Testing a 2-RDM bound against second-order perturbation theory: one C=S bond and two lone pairs of thioacetaldehyde with its C2–S bond stretched to 1.90 Å

Thioacetaldehyde (C₂H₄S, SMILES CC=S, with its heavy atoms numbered from the left), with its C2–S bond stretched from 1.61 to 1.90 Å. Its heavy atoms lie in the xy plane. We keep 8 electrons in 6 localized RHF/6-31G* orbitals, and freeze the other 24. Filled in the mean field: 1 = s(S), 2 = σ(C2–S), 3 = p(S), 4 = πz(C2–S). Empty: 5 = σ*(C2–S), 6 = πz*(C2–S).

H = Σ h_pq E_pq + ½ Σ (pq|rs)(E_pq E_rs − δ_qr E_ps), where E_pq = a_p†a_q + b_p†b_q, and a and b annihilate up and down electrons. Our bounds are for this finite model, defined by these rounded integrals, with h_pq = h_qp, (pq|rs) = (qp|rs) = (rs|pq) and all others zero. All energies are in millihartree.
h11 = −3527, h22 = −3433, h33 = −3050, h44 = −2925, h55 = −2827, h66 = −2496, h12 = −245, h13 = 1, h15 = 155, h23 = 6, h25 = 245, h35 = 2, h46 = 263
(11|11) = 544, (11|22) = 348, (11|33) = 462, (11|44) = 395, (11|55) = 398, (11|66) = 293, (22|22) = 610, (22|33) = 363, (22|44) = 393, (22|55) = 512, (22|66) = 443, (33|33) = 459, (33|44) = 366, (33|55) = 379, (33|66) = 289, (44|44) = 384, (44|55) = 383, (44|66) = 349, (55|55) = 486, (55|66) = 411, (66|66) = 480
(12|12) = 21, (13|13) = 96, (14|14) = 66, (15|15) = 57, (16|16) = 29, (23|23) = 18, (24|24) = 34, (25|25) = 130, (26|26) = 27, (34|34) = 19, (35|35) = 20, (36|36) = 7, (45|45) = 20, (46|46) = 99, (56|56) = 26
(11|12) = −6, (11|15) = 30, (11|25) = −91, (11|46) = −105, (22|12) = 36, (22|13) = −1, (22|15) = −73, (22|23) = −2, (22|25) = 66, (22|35) = −1, (22|46) = 45, (33|12) = 17, (33|15) = −14, (33|25) = −70, (33|35) = −1, (33|46) = −72, (44|12) = 19, (44|15) = −28, (44|23) = −1, (44|25) = −23, (44|35) = −1, (44|46) = −36, (55|12) = 19, (55|15) = −40, (55|23) = −1, (55|25) = 29, (55|35) = −1, (55|46) = 11, (66|12) = 7, (66|15) = −40, (66|23) = −1, (66|25) = 89, (66|46) = 85
(12|15) = −31, (12|25) = −14, (12|46) = −3, (13|23) = 17, (13|35) = −17, (14|16) = −43, (14|24) = 18, (14|45) = −15, (14|56) = 9, (15|25) = −11, (15|46) = −16, (16|24) = −12, (16|26) = −4, (16|45) = 6, (16|56) = −8, (23|25) = −1, (23|35) = −16, (24|26) = 17, (24|45) = −8, (24|56) = 25, (25|46) = 87, (26|45) = 14, (26|56) = 20, (34|36) = −11

To see why a bound on the energy E of the lowest singlet is loose, we weaken the correlation. Let F = Σ ε_p n_p, where ε is the diagonal of the Fock matrix, and replace H by F + λ(H − F). Does the bound get the energy right to second order in λ, and which conditions make it do so? The variational 2-RDM (two-electron reduced density matrix) lower bound, or bootstrap, is a semidefinite program. Its unknowns are the one- and two-body moments (expectation values), and it minimizes ⟨H⟩ under conditions that the true state meets. The moments that it finds, the minimizer, need not be those of any state. They can be taken real, and averaged over spin rotations and the changes of orbitals' signs that leave H unchanged. We start with the sum rules ⟨N⟩ = 8, ⟨E_pq N⟩ = 8⟨E_pq⟩ and ⟨S²⟩ = 0, and with ⟨O†O⟩ ≥ 0 for every O that removes two electrons (the P condition), adds two (Q) or moves one (G). At each step we try further conditions, shortlist them by their results, and from that list keep the cheapest that gains at least three quarters as much as the best, as λ → 0 when we aim at weak coupling and otherwise at λ = 1. But if we aim at weak coupling and some get the second order right, we keep the cheapest of those.

For orbital 1, say, α1 = a1†a1, β1 = b1†b1, α1′ = 1 − α1, n1 = E11, m1 = 2 − n1, S1 is its spin, and s1 and d1 project on single and double occupation. A configuration lists the number of electrons in each orbital. The upper bound comes from a trial state, here the lowest singlet eigenvector, at −15135.681. Its main configurations, with their weights rounded down, are 222200 90.0%, 222002 3.3%, 222101 2.4%, 212111 2.3%, 202220 0.74%, 122111 0.19%. Numbers are computed in floating point unless they are called proved. Proved bounds are rounded outwards. Unproved energies and gains can be off by 1 in their last digit, as we round them so that they add up. Working uses the printed numbers, an expectation value given without working uses the unrounded moments, and a 0 may be a small number rounded.

The ε_p = h_pp + Σ_i [2(pp|ii) − (pi|pi)], summed over filled i, are −756, −688, −342, −352, 290 and 90. The mean-field determinant has ⟨H⟩ = −15073.
Second-order perturbation theory lowers the energy by λ² times the sum over excitations of a squared matrix element divided by the rise in F. That is 4(87² − 87·14 + 14²)/1420 ≈ 18.44 for 24→56, 99²/884 ≈ 11.09 for 44→66, 130²/1956 ≈ 8.64 for 22→55, 57²/2092 ≈ 1.55 for 11→55, 4(16² − (−16)·6 + 6²)/1488 ≈ 1.04 for 14→56, 29²/1692 ≈ 0.50 for 11→66, 27²/1556 ≈ 0.47 for 22→66, 20²/1264 ≈ 0.32 for 33→55 and 0.53 for the rest, which add up to 42.58.

At λ = 1, ½ and ¼, the lowest singlet's energy less the determinant's, divided by λ², is −62.681, −48.718 and −45.097. The gaps that P, Q and G leave, divided by λ², are 3.199, 1.249 and 0.820. Their limit as λ → 0 comes from another semidefinite program, for the first- and second-order changes in the moments, and is 0.654. It isn't zero, so P, Q and G get even the second-order energy wrong.

Step 1. We aim at weak coupling, and look at λ = ¼, with the lowest eigenvector there as the trial state. We show a few of the moments, rounded, in units of 10⁻⁵. We mostly pick ones that differ a lot from the trial state's, or that a test below depends on.
moment | meaning | trial state | minimizer
d6 | πz*(C2–S) doubly occupied | 93 | 104
m2n5 | holes in σ(C2–S) times electrons in σ*(C2–S) | 216 | 231
m2n6 | holes in σ(C2–S) times electrons in πz*(C2–S) | 100 | 128
n5n6 | electrons in σ*(C2–S) times electrons in πz*(C2–S) | 96 | 126
S2·S6 | spin correlation of σ(C2–S) and πz*(C2–S) | 12 | 14
E51² | a pair from s(S) to σ*(C2–S) | −1415 | −1662
E62E54 | electrons from σ(C2–S) to πz*(C2–S) and from πz(C2–S) to σ*(C2–S) | 2025 | 1850
Against the trial state, the minimizer changes the terms of H that move no electrons by +0.063. Among the others, it saves most on moving a pair from s(S) to σ*(C2–S) (−0.035), then two electrons from σ(C2–S) and πz(C2–S) to σ*(C2–S) and πz*(C2–S) (−0.028), then a pair from σ(C2–S) to πz*(C2–S) (−0.020).
With K = n5 + n6 electrons excited, ⟨K(K − 1)⟩/⟨K⟩ would be 1 for double excitations alone. It is 1.00 in the trial state and 1.16 in the minimizer, whose excitations come in larger bunches.

To leading order, a double excitation's probability is the square of its amplitude, the moment that moves two electrons from given filled to given empty spin orbitals. So the sum of those squares, divided by half the number of excited electrons, should be at most 1 to that order. It is 0.989 in the trial state and 1.002 in the minimizer.

To find the numbered tests, we scan thousands of simple inequalities at the minimizer, and pick a few that it breaks, favouring short ones with a large estimated gain.

Erdahl's T1 condition is ⟨O†O + OO†⟩ ≥ 0 for any sum O of products of three annihilators. The three-body terms cancel.
(1) This tests the amplitude for moving two electrons from σ(C2–S) and σ*(C2–S) to πz(C2–S) and πz*(C2–S) with the T1 operators u = a2a5b6, v = b2a5a6 and w = a4a6b6, writing (u,v) for ⟨u†v + vu†⟩.
(u,u) = ⟨α2α5β6 + α2′α5′β6′⟩ = ⟨½ m2 − ¼ m2n5 − ¼ m2n6 + ¼ n5n6 + ⅓ S2·S5 − ⅓ S2·S6 − ⅓ S5·S6⟩ = ½(160) − ¼(231) − ¼(128) + ¼(126) + ⅓(−62) − ⅓(14) − ⅓(−11) ≈ 0.1
(v,v) = ⟨β2α5α6 + β2′α5′α6′⟩ = ⟨½ m2 − ¼ m2n5 − ¼ m2n6 + ¼ n5n6 − ⅓ S2·S5 − ⅓ S2·S6 + ⅓ S5·S6⟩ = ½(160) − ¼(231) − ¼(128) + ¼(126) − ⅓(−62) − ⅓(14) + ⅓(−11) ≈ 34
(w,w) = ⟨α4α6β6 + α4′α6′β6′⟩ = ⟨½ m4 + d6 − ½ m4n6⟩ = ½(285) + 104 − ½(472) = 10.5
(u,v) = ⟨−a2†b6†b2a6⟩ = ⟨⅔ S2·S6⟩ = ⅔(14) ≈ 9.3
(u,w) = ⟨a4†a6†a5a2⟩ = ⟨⅙ E42E65 − ⅙ E62E45⟩ = ⅙(−43) − ⅙(−32) ≈ −1.8
(v,w) = ⟨a4†b6†b2a5⟩ = ⟨⅙ E42E65 + ⅓ E62E45⟩ = ⅙(−43) + ⅓(−32) ≈ −17.8
For O = 2u − v − w, (O,O) = 4(0.1) + 34 + 10.5 − 4(9.3) − 4(−1.8) + 2(−17.8) = −20.7, which is impossible. The trial state gives 8.5. Mixing in 20.7/29.2 ≈ 71% of the trial state would repair it, so alone it can close at most that much of the gap.

(2) W = 5 S4·S6 − 3 S2·S6 vanishes unless πz*(C2–S) has an unpaired electron. If only orbital 4 has one too, W ≥ −15/4, and if only 2 has, W ≥ −¾. If both have, W is ½ in the quartet and −4 or 3 in the doublets. So W ≥ −4 s6.
⟨4 s6 + 5 S4·S6 − 3 S2·S6⟩ = 4(87) + 5(−67) − 3(14) = −29, which is impossible. The trial state gives 3.9.

T2 is like T1, but for products of a creator followed by two annihilators. T2′ extends T2 by letting each of its two squares add its own single annihilators, on any of the same orbitals, to O. Braces limit O to some orbitals. Three sets in braces give the orbitals for each of O's three factors. Doublet or quartet limits O to that spin.
A condition's cost is its number of Lagrange multipliers: one for an equation or inequality, and r(r + 1)/2 for each spin block with r rows, which makes 2034 for P, Q and G.
Several candidates are chosen in advance, with each factor on all the filled or all the empty orbitals. They include two blocks of T2′ that we already expect, together, to get the second order right. To search for good orbitals for another condition, we estimate the gains of many choices at the λ that we look at, solve with up to three of the most promising, and list the best at that λ. Other candidates may just take the orbitals of a numbered test. In all we solve with 19 conditions, and list 12.
condition | cost | gap/λ² at 1 | at ½ | at ¼ | as λ → 0
(1) alone | 1 | 3.199 | 1.228 | 0.784 | 0.623
(2) for every choice of orbitals | 120 | 3.178 | 1.245 | 0.791 | 0.587
T2′ on {1,2,3,4}†{5,6}{5,6} | 416 | 3.130 | 0.911 | 0.461 | 0.291
T2 on {5,6}†{1,2,3,4}{1,2,3,4} | 606 | 3.199 | 1.249 | 0.820 | 0.654
T2 on {5,6}†{1,2,3,4}{5,6} | 664 | 3.134 | 1.101 | 0.673 | 0.528
T2′ on {1,2,4}†{1,5,6}{1,5,6} | 748 | 3.092 | 0.847 | 0.420 | 0.271
T1 on {1,2,4,5,6} | 875 | 1.919 | 0.637 | 0.419 | 0.343
T2′ on {5,6}†{1,2,3,4}{1,2,3,4} | 1068 | 3.199 | 1.150 | 0.649 | 0.357
T2 on {1,2,4}†{5,6}{1,2,4,6} | 1266 | 2.218 | 0.567 | 0.231 | 0.122
T2′ on {1,2,3,4}†{5,6}{5,6} plus T2′ on {5,6}†{1,2,3,4}{1,2,3,4} | 1484 | 3.130 | 0.867 | 0.339 | 0.000
doublet T1 | 2485 | 1.577 | 0.452 | 0.254 | 0.190
T2 on {1,2,3,4}†{1,2,3,4}{5,6} | 2608 | 2.706 | 0.619 | 0.236 | 0.091
The cheapest that gets the second order right, to these digits, is T2′ on {1,2,3,4}†{5,6}{5,6} plus T2′ on {5,6}†{1,2,3,4}{1,2,3,4}. We keep T2′ on {1,2,3,4}†{5,6}{5,6} plus T2′ on {5,6}†{1,2,3,4}{1,2,3,4}.

Step 2. We aim at full strength, and look at λ = 1. The unit is now 10⁻⁴.
moment | meaning | trial state | minimizer
n6 | electrons in πz*(C2–S) | 1260 | 1358
m2n5 | holes in σ(C2–S) times electrons in σ*(C2–S) | 627 | 720
m4n6 | holes in πz(C2–S) times electrons in πz*(C2–S) | 1965 | 2147
S3·S6 | spin correlation of p(S) and πz*(C2–S) | 0 | −11
E52E64 | electrons from σ(C2–S) to σ*(C2–S) and from πz(C2–S) to πz*(C2–S) | −2674 | −2901
Against the trial state, the minimizer changes the terms of H that move no electrons by +6.16. Among the others, it saves most on moving two electrons from σ(C2–S) and πz(C2–S) to σ*(C2–S) and πz*(C2–S) (−3.97), then an electron from πz(C2–S) to πz*(C2–S) (−2.19), then a pair from σ(C2–S) to σ*(C2–S) (−1.55).

(3) An odd number of electrons in πz*(C2–S) leaves a net spin. With Y = n6 − 1 and T = 2 S3 + S6, Y + 2Tz is odd, so its square is at least 1, and averaging over rotations gives 3Y² + 4T² ≥ 3.
⟨Y²⟩ = ⟨1 − n6 + 2 d6⟩ = 10000 − 1358 + 2(423) = 9488
⟨T²⟩ = ⟨3 s3 + ¾ s6 + 4 S3·S6⟩ = 3(10) + ¾(511) + 4(−11) ≈ 369
⟨3Y² + 4T² − 3⟩ = 3(9488) + 4(369) − 30000 = −60, which is impossible. The trial state gives 9.8.

(4) This tests the amplitude for moving two electrons from σ(C2–S) and σ*(C2–S) to πz(C2–S) and πz*(C2–S) with the T2 operators u = b4†a2a5, v = b5†a5a6 and w = b5†a2a6.
(u,u) = ⟨α2β4′α5 + α2′β4α5′⟩ = ⟨½ m2 − ¼ m2m4 − ¼ m2n5 + ¼ m4n5 + ⅓ S2·S4 + ⅓ S2·S5 + ⅓ S4·S5⟩ = −1, which is already impossible
(v,v) = ⟨α5β5′α6 + α5′β5α6′⟩ = ⟨½ n5 − d5 + ⅔ S5·S6⟩ = 85
(w,w) = ⟨α2β5′α6 + α2′β5α6′⟩ = ⟨½ n6 + ¼ m2n5 − ¼ m2n6 − ¼ n5n6 + ⅓ S2·S5 + ⅓ S2·S6 + ⅓ S5·S6⟩ = 583
(u,v) = ⟨a6†b4†b5a2⟩ = ⟨⅙ E42E65 + ⅓ E62E45⟩ = −31
(u,w) = ⟨−a5†b5†b4a6⟩ = ⟨−½ E54E56⟩ = 3
(v,w) = ⟨−a5†a2β5 + a5†a2α6⟩ = ⟨−½ E52n5 + ⅙ E52n6 − ⅙ E62E56⟩ = −155
For O = 8u + 4v + w, (O,O) = 64(−1) + 16(85) + 583 + 64(−31) + 16(3) + 8(−155) = −1297, which is impossible. The trial state gives 605.

We can ask that a few orbitals have a positive reduced density matrix, with only the electron numbers and spins that the other orbitals can complete. Its higher moments are new unknowns, shared with any other condition on those orbitals.
We solve with 7 conditions, and list 6.
condition | cost | gap/λ² at 1 | at ½ | at ¼ | as λ → 0
density matrix of {3,6} | 15 | 3.119 | 0.867 | 0.339 | 0.000
T2 on {4,5}†{2,6}{5,6} | 126 | 2.966 | 0.843 | 0.323 | 0.000
T1 on {1,2,3,4}{5,6}{5,6} | 146 | 3.029 | 0.824 | 0.316 | 0.000
density matrix of {2,4,5,6} | 507 | 1.191 | 0.232 | 0.058 | 0.000
T1 on {1,2,3,4}{1,2,3,4}{5,6} | 606 | 3.088 | 0.827 | 0.297 | 0.000
all of T1 | 2695 | 1.553 | 0.370 | 0.138 | 0.000
We keep the density matrix of {2,4,5,6}.

Step 3. We aim at full strength, and look at λ = 1.
moment | meaning | trial state | minimizer
m1 | holes in s(S) | 55 | 70
n5 | electrons in σ*(C2–S) | 510 | 541
m1n5 | holes in s(S) times electrons in σ*(C2–S) | 73 | 97
E51E64 | electrons from s(S) to σ*(C2–S) and from πz(C2–S) to πz*(C2–S) | 817 | 989
E52E64 | electrons from σ(C2–S) to σ*(C2–S) and from πz(C2–S) to πz*(C2–S) | −2674 | −2748
Against the trial state, the minimizer changes the terms of H that move no electrons by +2.75. Among the others, it saves most on moving two electrons from σ(C2–S) and πz(C2–S) to σ*(C2–S) and πz*(C2–S) (−1.21), then two electrons from s(S) and πz(C2–S) to σ*(C2–S) and πz*(C2–S) (−0.65), then an electron from s(S) to σ(C2–S) (−0.52).

We solve with 6 conditions, and list 5.
condition | cost | gap/λ² at 1 | at ½ | at ¼ | as λ → 0
T1 on {1,2,3,4}{1,2,3,4}{5,6} | 606 | 1.191 | 0.232 | 0.058 | 0.000
T2 on {5,6}†{1,2,3,4}{5,6} | 664 | 1.191 | 0.232 | 0.058 | 0.000
density matrices of {1,2,3,5} and {1,2,4,6} | 1014 | 0.692 | 0.082 | 0.016 | 0.000
all of T1 | 2695 | 1.054 | 0.197 | 0.047 | 0.000
T2 on {1,2,4,6}†{1,4,5,6}{2,4,5,6} | 5098 | 0.837 | 0.142 | 0.031 | 0.000
We keep the density matrices of {1,2,3,5} and {1,2,4,6}.

Step 4. We aim at full strength, and look at λ = 1.
moment | meaning | trial state | minimizer
m2 | holes in σ(C2–S) | 461 | 474
n5 | electrons in σ*(C2–S) | 510 | 533
S4·S6 | spin correlation of πz(C2–S) and πz*(C2–S) | −345 | −354
E52² | a pair from σ(C2–S) to σ*(C2–S) | −1792 | −1824
E52E64 | electrons from σ(C2–S) to σ*(C2–S) and from πz(C2–S) to πz*(C2–S) | −2674 | −2718
Against the trial state, the minimizer changes the terms of H that move no electrons by +2.00. Among the others, it saves most on moving two electrons from σ(C2–S) and πz(C2–S) to σ*(C2–S) and πz*(C2–S) (−0.68), then a pair from σ(C2–S) to σ*(C2–S) (−0.41), then an electron from πz(C2–S) to πz*(C2–S) (−0.33).

condition | cost | gap/λ² at 1 | at ½ | at ¼ | as λ → 0
T1 on {1,2,3,4}{5,6}{5,6} | 146 | 0.692 | 0.082 | 0.016 | 0.000
density matrices of {1,3,4}, {1,3,6}, {1,4,5} and {1,5,6} | 364 | 0.691 | 0.081 | 0.015 | 0.000
T2 on {1,2,3,4}†{1,2,3,4}{5,6} | 2608 | 0.687 | 0.079 | 0.015 | 0.000
all of T1 | 2695 | 0.619 | 0.078 | 0.014 | 0.000
doublet T2 on {1,2,3,4,5,6}†{2,5,6}{1,2,3,5,6} | 8001 | 0.688 | 0.081 | 0.015 | 0.000
We keep all of T1.

At λ = 1 the gap is now 0.619, and the error in the second-order energy has gone from 0.654 to 0.000. Leaving out each addition in turn would lose 0.000, 0.550, 0.435 and 0.073 at λ = 1. For comparison, P, Q and G would leave 1.577 with all of T1 at a cost of 2695, or 0.186 with all of T2′ at a cost of 30201.

For the conditions that we kept, the Lagrange multipliers write H as a constant plus terms with nonnegative expectation values (a sum-of-squares certificate, too long to print). Rounding them and the trial state, checking in exact arithmetic and rounding the result outwards proves −15136.300 ≤ E ≤ −15135.681.
Evaluating the certificate in the trial state shows where the remaining gap is, rounded so as to add up: 0.031 in P, 0.059 in Q, 0.355 in G, 0.067 in the density matrix of {2,4,5,6}, 0.069 in the density matrices of {1,2,3,5} and {1,2,4,6} and 0.038 in all of T1. The other condition has under 0.001.